Slowest relaxation of collisions that conserve two charges

N particles react by
A + C ⇌ 2B, k = 1 forward, 2 back
A + E ⇌ B + D, k = 1 forward, 2 back
B + E ⇌ C + D, k = 1 forward, 1 back
at rates k·nn′/N, or k·n(n − 1)/N for like reactants. Bound the master equation's least nonzero decay rate Δ, over all compositions, as N → ∞.

All bounds are rounded outwards (lower ones down, upper ones up). The percentage width comes from the printed bounds.

Write dp/dt = −Hp/N. Detailed balance holds at A:B:C:D:E = 2:1:1:1:1, so H is similar to a sum of positive terms hᵢⱼ, one for each pair of particles. It conserves n(B) + 2n(C) − n(D) and n(B) + 2n(C) + n(E). Two particles: H = [[1,−4], [−1,4]] on AC,BB; H = [[1,−2], [−1,2]] on AE,BD; H = [[1,−1], [−1,1]] on BE,CD; and H = 0 on any other pair. So a pair term has norm 5.

Upper bounds. The fractions obey a′ = −ac − ae + 2b² + 2bd, b′ = 2ac + ae − 4b² − 2bd − be + cd, c′ = −ac + 2b² + be − cd, d′ = ae − 2bd + be − cd, e′ = −ae + 2bd − be + cd. Near an equilibrium, linear observables are eigenfunctions up to an error of order 1/√N, so each nonzero eigenvalue x of the linearized dynamics is at least Δ. Among the species present, its matrix is minus the Jacobian. For absent species it is instead minus the rate matrix of one such particle in that background, which counts as lost when a reaction leaves two of them. A search for equilibria with low x gave these examples. By composition A:B:C:D:E,
1:0:0:0:0 has [[0,0,0,0,0], [0,0,0,0,0], [0,0,1,0,0], [0,0,0,0,0], [0,0,0,0,1]], x³(x − 1)² = 0, so Δ ≤ 1.
0:0:1:0:0 has [[1,0,0,0,0], [0,0,0,0,0], [0,0,0,0,0], [0,0,0,1,0], [0,0,0,0,0]], x³(x − 1)² = 0, so Δ ≤ 1.
0:0:0:1:0 has [[0,0,0,0,0], [0,2,0,0,0], [0,0,1,0,0], [0,0,0,0,0], [0,0,0,0,0]], x³(x − 1)(x − 2) = 0, so Δ ≤ 1.
0:0:0:0:1 has [[1,0,0,0,0], [0,1,0,0,0], [0,0,0,0,0], [0,0,0,0,0], [0,0,0,0,0]], x³(x − 1)² = 0, so Δ ≤ 1.
0:0:0:2:3 has [[3,−4,0,0,0], [−3,7,−2,0,0], [0,−3,2,0,0], [0,0,0,0,0], [0,0,0,0,0]]/5, x³(25x² − 60x + 23) = 0, so Δ ≤ (6 − √13)/5 ≤ 0.4789.
9:3:2:27:18 has [[20,−66,9,−6,9], [−22,96,−45,4,−6], [2,−30,36,2,−3], [−18,36,27,8,−12], [18,−36,−27,−8,12]]/59, x³(3481x² − 10148x + 5551) = 0, so Δ ≤ (86 − 3√205)/59 ≤ 0.7297.

Lower bounds. H² sums products of pair terms that coincide (≥ 0), share one particle (T) or are disjoint (R ≥ 0). If T + tR ≥ κH for n particles and some fixed t, averaging over the n-subsets of N particles gives T + tR(n − 3)/(N − 3) ≥ κH(N − 2)/(n − 2). For large N the left side is at most H², so Δ ≥ κ/(n − 2). For n = 3, κ is the least generalized eigenvalue away from the zero mode. On the classes of connected states on which H acts, leaving out repeated spectra:
AAC,ABB: H = [[2,−4], [−2,4]], T = [[2,−4], [−2,4]], κ = 1
ABC,BBB: H = [[1,−12], [−1,12]], T = [[8,−96], [−8,96]], κ = 8
ABE,ACD,BBD: H = [[2,−1,−4], [−1,2,−4], [−1,−1,8]], T = [[4,2,−24], [2,2,−16], [−6,−4,40]], 3κ² − 16κ + 4 = 0, κ = (8 − 2√13)/3
ACE,BBE,BCD: H = [[2,−4,−2], [−1,6,−1], [−1,−2,3]], T = [[2,−8,0], [−2,18,−5], [0,−10,5]], 2κ² − 8κ + 5 = 0, κ = (4 − √6)/2
ADE,BDD: H = [[1,−4], [−1,4]], T = [[2,−8], [−2,8]], κ = 2
AEE,BDE,CDD: H = [[2,−2,0], [−2,3,−2], [0,−1,2]], T = [[2,−4,4], [−4,7,−6], [2,−3,2]], κ² − 2κ − 1 = 0, κ = 1 − √2
That proves nothing.
For n = 4, t = 1, κ is the least generalized eigenvalue away from the zero mode. On the worst classes of connected states on which H acts, leaving out repeated spectra:
AAAC,AABB: H = [[3,−4], [−3,4]], T + R = [[6,−8], [−6,8]], κ = 2
AABE,AACD,ABBD: H = [[3,−1,−4], [−1,3,−4], [−2,−2,8]], T + R = [[10,4,−28], [4,6,−20], [−14,−10,48]], 2κ² − 14κ + 11 = 0, κ = (7 − 3√3)/2
AACC,ABBC,BBBB: H = [[4,−4,0], [−4,5,−24], [0,−1,24]], T + R = [[12,−16,96], [−16,40,−576], [4,−24,480]], κ² − 23κ + 56 = 0, κ = (23 − √305)/2
AACE,ABBE,ABCD,BBBD: H = [[4,−4,−2,0], [−2,7,−1,−6], [−2,−2,4,−12], [0,−1,−1,18]], T + R = [[12,−20,−6,48], [−10,38,1,−120], [−6,2,21,−192], [4,−20,−16,264]], 7κ³ − 151κ² + 766κ − 1056 = 0, κ = 2.344
AAEE,ABDE,ACDD,BBDD: H = [[4,−2,0,0], [−4,4,−2,−8], [0,−1,3,−4], [0,−1,−1,12]], T + R = [[12,−10,4,16], [−20,23,−2,−96], [4,−1,6,−32], [4,−12,−8,112]], 4κ³ − 55κ² + 165κ − 56 = 0, κ = 0.3882
ABCE,ACCD,BBBE,BBCD: H = [[3,−2,−12,−4], [−1,4,0,−4], [−1,0,15,−1], [−1,−2,−3,9]], T + R = [[17,−2,−144,−16], [−1,12,24,−28], [−12,4,174,−18], [−4,−14,−54,62]], 17κ³ − 340κ² + 1837κ − 2322 = 0, κ = 1.823
ABEE,ACDE,BBDE,BCDD: H = [[4,−1,−4,0], [−2,3,−4,−4], [−2,−1,10,−2], [0,−1,−2,6]], T + R = [[16,−1,−40,12], [−2,9,−16,−16], [−20,−4,80,−24], [6,−4,−24,28]], 11κ³ − 154κ² + 587κ − 624 = 0, κ = 1.816
ACCE,BBCE,BCCD: H = [[3,−4,−2], [−2,6,−2], [−1,−2,4]], T + R = [[6,−12,0], [−6,24,−12], [0,−12,12]], 5κ² − 30κ + 36 = 0, κ = (15 − 3√5)/5
ACEE,BBEE,BCDE,CCDD: H = [[3,−4,−2,0], [−1,8,−1,0], [−2,−4,4,−4], [0,0,−1,4]], T + R = [[6,−16,−4,8], [−4,44,−8,4], [−4,−32,18,−24], [2,4,−6,12]], (κ − 6)(5κ² − 22κ + 14) = 0, κ = (11 − √51)/5
ADEE,BDDE,CDDD: H = [[2,−4,0], [−2,5,−3], [0,−1,3]], T + R = [[6,−16,12], [−8,22,−18], [2,−6,6]], κ² − 5κ + 2 = 0, κ = (5 − √17)/2
AEEE,BDEE,CDDE: H = [[3,−2,0], [−3,4,−2], [0,−2,2]], T + R = [[6,−8,4], [−12,16,−8], [6,−8,4]], κ(κ − 4) = 0, κ = 0
That proves nothing.

Lower bounds on Δ as n grows. Knabe's version uses only the n-particle gap ε and the pair term's norm, and the other columns are κ/(n − 2):
n | largest matrix | gap ε of H ≥ | Knabe (ε − 5)/(n − 2) | t = 0 | t = 1 | t = 100 | seconds
3 | 3 | 2 | none | fails (≈ −0.41) | fails (≈ −0.41) | fails (≈ −0.41) | 0.02
4 | 4 | 2.438 | none | none | none | none | 0.04
5 | 6 | 3 | none | 0.183 | 0.183 | 0.183 | 0.2
7 | 9 | 3.876 | none | 0.293 | 0.293 | 0.293 | 0.4
10 | 16 | 5.315 | 0.0393 | 0.364 | 0.364 | 0.364 | 1
15 | 31 | 7.689 | 0.206 | 0.408 | 0.408 | 0.408 | 2

So 0.408 ≤ Δ ≤ 0.4789, a width of 15% of the upper bound. A worst state (uncertified) at n = 15, t = 100 has mean composition 3:<1:3:34:60%, against 0:0:0:40:60% for the best equilibrium above.